N-representability conditions along a potential curve: starting from 6 electrons in 5 orbitals of acrylic acid

We compare three geometries.
A. Acrylic acid (C₃H₄O₂, SMILES C=CC(=O)O, with its heavy atoms numbered from the left). It lies in the xy plane. Bond lengths in Å: C1–C2 1.33; C2–C3 1.48.
B. Acrylic acid, with its C2–C3 bond stretched from 1.48 to 2.55 Å. It lies in the xy plane. Bond lengths in Å: C1–C2 1.32.
C. Acrylic acid, with its C2–C3 bond stretched from 1.48 to 3.85 Å. It lies in the xy plane. Bond lengths in Å: C1–C2 1.32.

We keep 6 electrons in 5 localized RHF/6-31G* orbitals, and freeze the other 32. Filled in the mean field: 1 = σ(C2–C3), 2 = p(O4), 3 = πz(C1–C2). Empty: 4 = πz*(C1–C2), 5 = σ*(C2–C3).

H = Σ h_pq E_pq + ½ Σ (pq|rs)(E_pq E_rs − δ_qr E_ps), where E_pq = a_p†a_q + b_p†b_q, and a and b annihilate up and down electrons. Our bounds are for this finite model, defined by these rounded integrals, with h_pq = h_qp, (pq|rs) = (qp|rs) = (rs|pq) and all others zero. Repulsion integrals under 4 were replaced by their mean field. All energies are in millihartree. H leaves out the nuclear repulsion and the frozen electrons' energy, which change with the geometry, so only the gaps can be compared between geometries. Each integral is given at A/B/C.
h11 = −2941/−2060/−1787, h22 = −2265/−2055/−1915, h33 = −2044/−1723/−1558, h44 = −1700/−1439/−1271, h55 = −1871/−1796/−1585, h12 = 55/77/98, h15 = −1/19/35, h25 = −35/−23/7, h34 = 252/147/102
(11|11) = 739/489/434, (11|22) = 308/275/267, (11|33) = 391/278/214, (11|44) = 383/285/219, (11|55) = 661/448/350, (22|22) = 733/697/651, (22|33) = 210/154/127, (22|44) = 202/155/128, (22|55) = 322/285/258, (33|33) = 447/460/462, (33|44) = 458/468/468, (33|55) = 393/334/318, (44|44) = 503/501/501, (44|55) = 390/349/331, (55|55) = 647/476/400
(12|12) = 5/12/20, (13|13) = 24/7/5, (14|14) = 19/9/6, (15|15) = 152/149/149, (25|25) = 17/37/56, (34|34) = 131/138/138, (35|35) = 14/10/10, (45|45) = 18/14/13
(11|12) = 13/−5/−22, (11|15) = −17/−59/−96, (11|25) = 36/39/23, (11|34) = −111/−61/−39, (22|12) = −21/−40/−58, (22|15) = −50/−62/−60, (22|25) = −61/−100/−125, (22|34) = −17/−14/−12, (33|12) = 10/24/38, (33|15) = 65/90/104, (33|25) = 20/40/58, (33|34) = −17/−5/−5, (44|12) = 11/26/40, (44|15) = 77/98/111, (44|25) = 20/43/61, (44|34) = 11/0/0, (55|12) = 10/7/14, (55|15) = −5/13/36, (55|25) = 33/41/41, (55|34) = −109/−82/−72
(12|15) = 15/34/44, (12|25) = 0/9/21, (12|34) = −8/−10/−12, (13|14) = −20/−7/−5, (13|35) = 12/8/6, (13|45) = −17/−9/−7, (14|35) = −13/−8/−6, (14|45) = 17/10/8, (15|25) = 7/18/33, (15|34) = −35/−36/−36, (24|45) = 0/0/4, (25|34) = −10/−16/−19, (35|45) = −15/−11/−9

We want one set of conditions that bounds the energy E of the lowest singlet well at all three geometries. Which are needed where? The variational 2-RDM (two-electron reduced density matrix) lower bound, or bootstrap, is a semidefinite program. Its unknowns are the one- and two-body moments (expectation values), and it minimizes ⟨H⟩ under conditions that the true state meets. The moments that it finds, the minimizer, need not be those of any state. They can be taken real, and averaged over spin rotations and the changes of orbitals' signs that leave H unchanged. We start with the sum rules ⟨N⟩ = 6, ⟨E_pq N⟩ = 6⟨E_pq⟩ and ⟨S²⟩ = 0, and with ⟨O†O⟩ ≥ 0 for every O that removes two electrons (the P condition), adds two (Q) or moves one (G). At each step we try further conditions, going on to larger ones, up to a limit, if none gains much. We shortlist them by their results, and from that list keep the cheapest that lowers the largest gap at least two thirds as much as the best.

For orbital 1, say, n1 = E11, m1 = 2 − n1, S1 is its spin, and z1, s1 and d1 project on zero, single and double occupation. Numbers are computed in floating point unless they are called proved. Proved bounds are rounded outwards. Unproved energies and gains can be off by 1 in their last digit, as we round them so that they add up. Working uses the printed numbers, an expectation value given without working uses the unrounded moments, and a 0 may be a small number rounded.

The upper bounds come from trial states. Their main configurations are given as the number of electrons in each orbital, with their weights rounded down.
At A, the lowest singlet eigenvector is at −9040.594, with 22200 96.0%, 22020 3.1%, 02202 0.49%, 12111 0.13%, 22110 0.02%.
At B, the lowest singlet eigenvector is at −7306.204, with 22200 91.0%, 02202 3.9%, 22020 3.7%, 11202 0.38%, 12111 0.37%, 02022 0.17%.
At C, the lowest singlet eigenvector is at −6671.291, with 22200 87.1%, 02202 5.6%, 22020 3.5%, 11202 1.5%, 12201 0.79%, 12111 0.36%.

Step 1. P, Q and G leave gaps of 1.239, 1.890 and 2.107.

We look at A. We show a few of the moments, rounded, in units of 10⁻⁵. We mostly pick ones that differ a lot from the trial state's, or that a test below depends on.
moment | meaning | trial state | minimizer
z1 | σ(C2–C3) empty | 518 | 598
m1m3 | holes in σ(C2–C3) times holes in πz(C1–C2) | 210 | 540
m1n4 | holes in σ(C2–C3) times electrons in πz*(C1–C2) | 233 | 552
n4n5 | electrons in πz*(C1–C2) times electrons in σ*(C2–C3) | 227 | 576
S1·S4 | spin correlation of σ(C2–C3) and πz*(C1–C2) | 26 | 35
E43² | a pair from πz(C1–C2) to πz*(C1–C2) | −35237 | −35650
E51² | a pair from σ(C2–C3) to σ*(C2–C3) | −14262 | −15031
Against the trial state, the minimizer changes the terms of H that move no electrons by +1.37. Among the others, it saves most on moving a pair from σ(C2–C3) to σ*(C2–C3) (−1.17), then a pair from πz(C1–C2) to πz*(C1–C2) (−0.54), then two electrons from σ(C2–C3) and πz(C1–C2) to πz*(C1–C2) and σ*(C2–C3) (−0.45).

To find the numbered tests, we scan thousands of simple inequalities at the minimizer, and pick a few that it breaks, favouring short ones with a large estimated gain.

(1) The spin of πz*(C1–C2) can couple to σ(C2–C3) only while that holds one electron, and S1·S4 is −¾ in a singlet and ¼ in a triplet. So S1·S4 ≤ ¼ s1.
⟨¼ s1 − S1·S4⟩ = ¼(61) − 35 = −19.75, which is impossible. The trial state gives 9.5. Mixing in 19.75/29.25 ≈ 68% of the trial state would repair it, so alone it can close at most that much of the gap.

We look at B. The unit is now 10⁻⁴.
moment | meaning | trial state | minimizer
m1m3 | holes in σ(C2–C3) times holes in πz(C1–C2) | 115 | 209
m3n5 | holes in πz(C1–C2) times electrons in σ*(C2–C3) | 131 | 238
n4n5 | electrons in πz*(C1–C2) times electrons in σ*(C2–C3) | 128 | 233
E31E54 | electrons from σ(C2–C3) to πz(C1–C2) and from πz*(C1–C2) to σ*(C2–C3) | 480 | 635
E51E43 | electrons from σ(C2–C3) to σ*(C2–C3) and from πz(C1–C2) to πz*(C1–C2) | 822 | 999
Against the trial state, the minimizer changes the terms of H that move no electrons by +2.52. Among the others, it saves most on moving two electrons from σ(C2–C3) and πz(C1–C2) to πz*(C1–C2) and σ*(C2–C3) (−1.55), then a pair from πz(C1–C2) to πz*(C1–C2) (−1.07), then a pair from σ(C2–C3) to σ*(C2–C3) (−1.00).

Erdahl's T2 condition is ⟨O†O + OO†⟩ ≥ 0 for any sum O of products of a creator followed by two annihilators. The three-body terms cancel.
(2) This tests the amplitude for moving two electrons from σ(C2–C3) and πz*(C1–C2) to πz(C1–C2) and σ*(C2–C3) with the T2 operators u = E13a4, v = E54a4 and w = E31a4, writing (u,v) for ⟨u†v + vu†⟩.
(u,u) = ⟨m3 − ½ m1m3 + ½ m1n4 − ½ m3n4 − 2 S1·S3⟩ = 865 − ½(209) + ½(202) − ½(1701) − 2(−15) = 41
(v,v) = ⟨½ n5 + d4 − ½ n4n5⟩ = ½(1017) + 419 − ½(233) = 811
(w,w) = ⟨m1 − ½ m1m3 − ½ m1n4 + ½ m3n4 − 2 S1·S3⟩ = 944 − ½(209) − ½(202) + ½(1701) − 2(−15) = 1619
(u,v) = ⟨½ E31E54⟩ = ½(635) = 317.5
(u,w) = ⟨E31²⟩ = 200
(v,w) = ⟨½ E13E54⟩ = ½(17) = 8.5
For O = 8u − 3v − w, (O,O) = 64(41) + 9(811) + 1619 − 48(317.5) − 16(200) + 6(8.5) = −6847, which is impossible. The trial state gives 1787. So alone it can close at most 6847/8634 ≈ 79% of the gap.

We look at C.
moment | meaning | trial state | minimizer
m3n4 | holes in πz(C1–C2) times electrons in πz*(C1–C2) | 1610 | 1720
m3n5 | holes in πz(C1–C2) times electrons in σ*(C2–C3) | 195 | 376
n4n5 | electrons in πz*(C1–C2) times electrons in σ*(C2–C3) | 192 | 350
E31E54 | electrons from σ(C2–C3) to πz(C1–C2) and from πz*(C1–C2) to σ*(C2–C3) | 515 | 835
E41E53 | electrons from σ(C2–C3) to πz*(C1–C2) and from πz(C1–C2) to σ*(C2–C3) | 294 | 694
Against the trial state, the minimizer changes the terms of H that move no electrons by +2.88. Among the others, it saves most on moving two electrons from σ(C2–C3) and πz(C1–C2) to πz*(C1–C2) and σ*(C2–C3) (−2.18), then a pair from πz(C1–C2) to πz*(C1–C2) (−1.02), then a pair from σ(C2–C3) to σ*(C2–C3) (−0.77).

(3) X = m3 − n4, or 2 less the electrons in πz(C1–C2) and πz*(C1–C2), takes integer values, so X² ≥ X.
⟨X⟩ = ⟨m3 − n4⟩ = 893 − 875 = 18
⟨X²⟩ = ⟨m3 + n4 + 2 z3 + 2 d4 − 2 m3n4⟩ = 893 + 875 + 2(426) + 2(411) − 2(1720) = 2
⟨½X(X − 1)⟩ = ½(2) − ½(18) = −8, which is impossible. The trial state gives 1.1.

(4) This tests the amplitude for moving two electrons from σ(C2–C3) and πz*(C1–C2) to πz(C1–C2) and σ*(C2–C3) with the T2 operators u = E13a4 and v = E54a4.
(u,u) = ⟨m3 − ½ m1m3 + ½ m1n4 − ½ m3n4 − 2 S1·S3⟩ = 893 − ½(290) + ½(267) − ½(1720) − 2(−22) = 65.5
(v,v) = ⟨½ n5 + d4 − ½ n4n5⟩ = ½(1766) + 411 − ½(350) = 1119
(u,v) = ⟨½ E31E54⟩ = ½(835) = 417.5
For O = 3u − v, (O,O) = 9(65.5) + 1119 − 6(417.5) = −796.5, which is impossible. The trial state gives 304. So alone it can close at most 796.5/1100.5 ≈ 72% of the gap.

T1 is like T2, but for products of three annihilators. Braces limit O to some orbitals. Three sets in braces give the orbitals for each of O's three factors. Doublet or quartet limits O to that spin.
A condition's cost is its number of Lagrange multipliers: one for an equation or inequality, and r(r + 1)/2 for each spin block with r rows, which makes 1000 for P, Q and G. Its gain is the rise in the bound when we add it and solve again.
To search for good orbitals for a type of condition, we estimate the gains of many choices at one geometry, solve with up to three of the most promising, and list the best at that geometry. Other candidates may just take the orbitals of a numbered test. In all we solve with 20 conditions, and list 10.
condition | cost | gain at A | gain at B | gain at C | largest gap
(1) alone | 1 | 0.030 | 0.000 | 0.000 | 2.107
(2) alone | 1 | 0.291 | 0.696 | 0.444 | 1.663
(4) alone | 1 | 0.248 | 0.703 | 0.474 | 1.633
(3) for every choice of orbitals | 10 | 0.000 | 0.008 | 0.064 | 2.043
T1 on {4}{3,5}{3,5} | 11 | 0.014 | 0.120 | 0.178 | 1.929
(1) for every choice of orbitals | 20 | 0.054 | 0.049 | 0.025 | 2.082
T1 on {3,4,5} | 37 | 0.032 | 0.163 | 0.256 | 1.851
quartet T2 on {1,3,4}†{3,5}{4,5} | 45 | 0.370 | 0.634 | 0.536 | 1.571
T2 on {1,2,5}†{4}{3,4} | 51 | 0.549 | 0.990 | 0.834 | 1.273
T1 on {4}{1,3}{1,3,4,5} | 61 | 0.489 | 1.023 | 1.046 | 1.061
We keep T2 on {1,2,5}†{4}{3,4}, and the gaps become 0.690, 0.900 and 1.273.

Step 2. The largest gap is at C. The unit is now 10⁻⁵.
moment | meaning | trial state | minimizer
n5 | electrons in σ*(C2–C3) | 17169 | 17764
m1n5 | holes in σ(C2–C3) times electrons in σ*(C2–C3) | 28017 | 28559
S1·S4 | spin correlation of σ(C2–C3) and πz*(C1–C2) | 72 | 163
S3·S4 | spin correlation of πz(C1–C2) and πz*(C1–C2) | −211 | −304
E51E43 | electrons from σ(C2–C3) to σ*(C2–C3) and from πz(C1–C2) to πz*(C1–C2) | 8370 | 11406

(5) The spin of πz*(C1–C2) can't pair fully with πz(C1–C2) and σ*(C2–C3) at once. They have spin j ≤ 1, and its product with a spin ½ is at least −(j + 1)/2. So S4·(S3 + S5) ≥ −s4.
⟨s4 + S3·S4 + S4·S5⟩ = 589 + (−304) + (−335) = −50, which is impossible. The trial state gives 40. So alone it can close at most 50/90 ≈ 56% of the gap.

(6) An odd number of electrons in σ(C2–C3), πz(C1–C2), πz*(C1–C2) and σ*(C2–C3) leaves a net spin. With Y = m1 − m3 + n4 − n5 + 1 and T = S1 + S3 + S4 + S5, Y + 2Tz is odd, so its square is at least 1, and averaging over rotations gives 3Y² + 4T² ≥ 3.
⟨Y²⟩ = ⟨1 + 3 m1 − m3 + 3 n4 − n5 + 2 z1 + 2 z3 + 2 d4 + 2 d5 − 2 m1m3 + 2 m1n4 − 2 m1n5 − 2 m3n4 + 2 m3n5 − 2 n4n5⟩ = 97855
⟨T²⟩ = ⟨¾ s1 + ¾ s3 + ¾ s4 + ¾ s5 + 2 S1·S3 + 2 S1·S4 + 2 S1·S5 + 2 S3·S4 + 2 S3·S5 + 2 S4·S5⟩ = 1349
⟨3Y² + 4T² − 3⟩ = 3(97855) + 4(1349) − 300000 = −1039, which is impossible. The trial state gives 259. So alone it can close at most 1039/1298 ≈ 80% of the gap.

We can ask that a few orbitals have a positive reduced density matrix, with only the electron numbers and spins that the other orbitals can complete. Its higher moments are new unknowns, shared with any other condition on those orbitals.
We solve with 19 conditions, and list 10.
condition | cost | gain at A | gain at B | gain at C | largest gap
(6) alone | 1 | 0.000 | 0.009 | 0.012 | 1.261
(5) alone | 1 | 0.000 | 0.020 | 0.035 | 1.238
(5) for every choice of orbitals | 30 | 0.008 | 0.020 | 0.035 | 1.238
T1 on {3,4,5} | 37 | 0.028 | 0.169 | 0.195 | 1.078
quartet T2 on {3,4,5} | 45 | 0.074 | 0.127 | 0.173 | 1.100
T2 on {3,4}†{4}{1,5} | 46 | 0.034 | 0.077 | 0.117 | 1.156
T1 on {1,5}{1,5}{3,4,5} | 58 | 0.304 | 0.056 | 0.069 | 1.204
density matrix of {3,4,5} | 91 | 0.174 | 0.232 | 0.342 | 0.931
T2 on {3,4,5}†{4}{1,3} | 99 | 0.051 | 0.204 | 0.244 | 1.029
quartet T2 on {1,2,3,4,5}†{3,5}{4,5} | 120 | 0.171 | 0.307 | 0.588 | 0.685
We keep quartet T2 on {1,2,3,4,5}†{3,5}{4,5}, and the gaps become 0.519, 0.593 and 0.685.

Step 3. The largest gap is at C. The unit is now 10⁻⁴.
moment | meaning | trial state | minimizer
m1n4 | holes in σ(C2–C3) times electrons in πz*(C1–C2) | 161 | 96
m3n5 | holes in πz(C1–C2) times electrons in σ*(C2–C3) | 195 | 127
n4n5 | electrons in πz*(C1–C2) times electrons in σ*(C2–C3) | 192 | 115
E31E54 | electrons from σ(C2–C3) to πz(C1–C2) and from πz*(C1–C2) to σ*(C2–C3) | 515 | 584
E41E53 | electrons from σ(C2–C3) to πz*(C1–C2) and from πz(C1–C2) to σ*(C2–C3) | 294 | 386

(7) This tests the amplitude for moving two electrons from σ(C2–C3) and πz*(C1–C2) to πz(C1–C2) and σ*(C2–C3) with the T2 operators u = E54a3, v = E13a3 and w = E54a4.
(u,u) = ⟨n4 − ½ m3n4 + ½ m3n5 − ½ n4n5 − 2 S4·S5⟩ = 848 − ½(1640) + ½(127) − ½(115) − 2(−27) = 88
(v,v) = ⟨½ m1 + z3 − ½ m1m3⟩ = ½(1464) + 396 − ½(101) = 1077.5
(w,w) = ⟨½ n5 + d4 − ½ n4n5⟩ = ½(1736) + 396 − ½(115) = 1206.5
(u,v) = ⟨½ E31E54⟩ = ½(584) = 292
(u,w) = ⟨½ E43n4 − ½ E43n5 − ½ E53E45⟩ = ½(−81) − ½(238) − ½(−59) = −130
(v,w) = 0
For O = 19u − 5v + 2w, (O,O) = 361(88) + 25(1077.5) + 4(1206.5) − 190(292) + 76(−130) − 20(0) = −1828.5, which is impossible. The trial state gives 3451.

T2′ extends T2 by letting each of its two squares add its own single annihilators, on any of the same orbitals, to O.
We solve with 27 conditions, and list 12. From a long list like this one we also drop some at random, but never the best of all at that geometry.
condition | cost | gain at A | gain at B | gain at C | largest gap
(7) with any coefficients | 6 | 0.042 | 0.009 | 0.017 | 0.668
T1 on {1,3,4} | 37 | 0.039 | 0.007 | 0.022 | 0.663
quartet T2 on {4,5}†{1,4,5}{3,4,5} | 78 | 0.112 | 0.059 | 0.062 | 0.623
T2′ on {1,2} | 81 | 0.001 | 0.000 | 0.000 | 0.685
T2′ on {1,3}†{1}{4,5} | 146 | 0.067 | 0.000 | 0.000 | 0.685
T1 on {1,3,4,5} | 220 | 0.297 | 0.111 | 0.113 | 0.572
T2 on {3,4}†{1,5}{3,4,5} | 308 | 0.232 | 0.082 | 0.099 | 0.586
T1 on {3,4}{3,4,5}{1,2,4,5} | 328 | 0.307 | 0.210 | 0.177 | 0.508
density matrix of {1,3,4,5} | 475 | 0.472 | 0.371 | 0.370 | 0.315
T2′ on {1,3,5} | 606 | 0.119 | 0.001 | 0.001 | 0.684
quartet T2 on {2,3,4,5}†{1,3,4,5}{2,3,4,5} | 820 | 0.435 | 0.256 | 0.215 | 0.470
all of T1 | 875 | 0.455 | 0.268 | 0.227 | 0.458
We keep the density matrix of {1,3,4,5}, and the gaps become 0.047, 0.222 and 0.315.

Step 4. The largest gap is at C.
moment | meaning | trial state | minimizer
m1m3 | holes in σ(C2–C3) times holes in πz(C1–C2) | 160 | 142
m3n5 | holes in πz(C1–C2) times electrons in σ*(C2–C3) | 195 | 171
n4n5 | electrons in πz*(C1–C2) times electrons in σ*(C2–C3) | 192 | 167
E51E43 | electrons from σ(C2–C3) to σ*(C2–C3) and from πz(C1–C2) to πz*(C1–C2) | 837 | 910
E52E43 | electrons from p(O4) to σ*(C2–C3) and from πz(C1–C2) to πz*(C1–C2) | 526 | 631

We solve with 18 conditions, and list 8.
condition | cost | gain at A | gain at B | gain at C | largest gap
T1 on {2,3,4,5} | 220 | 0.007 | 0.005 | 0.008 | 0.307
T2 on {3,4}†{3,4}{1,2,5} | 378 | 0.005 | 0.024 | 0.055 | 0.260
quartet T2 on {1,3,4}†{1,3,4,5}{2,3,4,5} | 465 | 0.011 | 0.049 | 0.078 | 0.237
T2′ on {1,2,5} | 606 | 0.000 | 0.000 | 0.001 | 0.314
all of T1 | 875 | 0.018 | 0.062 | 0.078 | 0.237
T2′ on {1,2,3,5}†{4,5}{1,4,5} | 981 | 0.017 | 0.056 | 0.060 | 0.255
T2 on {2,3,4}†{2,3,5}{1,3,4,5} | 2208 | 0.012 | 0.036 | 0.065 | 0.250
T2 on {1,2,3,4,5}†{1,3,5}{1,2,4,5} | 6085 | 0.034 | 0.111 | 0.158 | 0.157
We keep T2 on {1,2,3,4,5}†{1,3,5}{1,2,4,5}, and the gaps become 0.013, 0.111 and 0.157.

The non-parallelity error, the largest gap less the smallest, has gone from 0.868 to 0.144. For comparison, P, Q and G would leave 0.064, 0.325 and 0.472 with all of T1 at a cost of 875, or 0.002, 0.059 and 0.102 with all of T2′ at a cost of 10455.

For the conditions that we kept, the Lagrange multipliers write H as a constant plus terms with nonnegative expectation values (a sum-of-squares certificate, too long to print). Rounding them and the trial states, checking in exact arithmetic and rounding the result outwards proves −9040.607 ≤ E(A) ≤ −9040.593, −7306.316 ≤ E(B) ≤ −7306.204 and −6671.449 ≤ E(C) ≤ −6671.291.
Evaluating the certificate in the trial state shows where the remaining gap at C is, rounded so as to add up: 0.003 in P, 0.001 in Q, 0.112 in G, 0.011 in the density matrix of {1,3,4,5} and 0.030 in T2 on {1,2,3,4,5}†{1,3,5}{1,2,4,5}. The other conditions have under 0.001 each.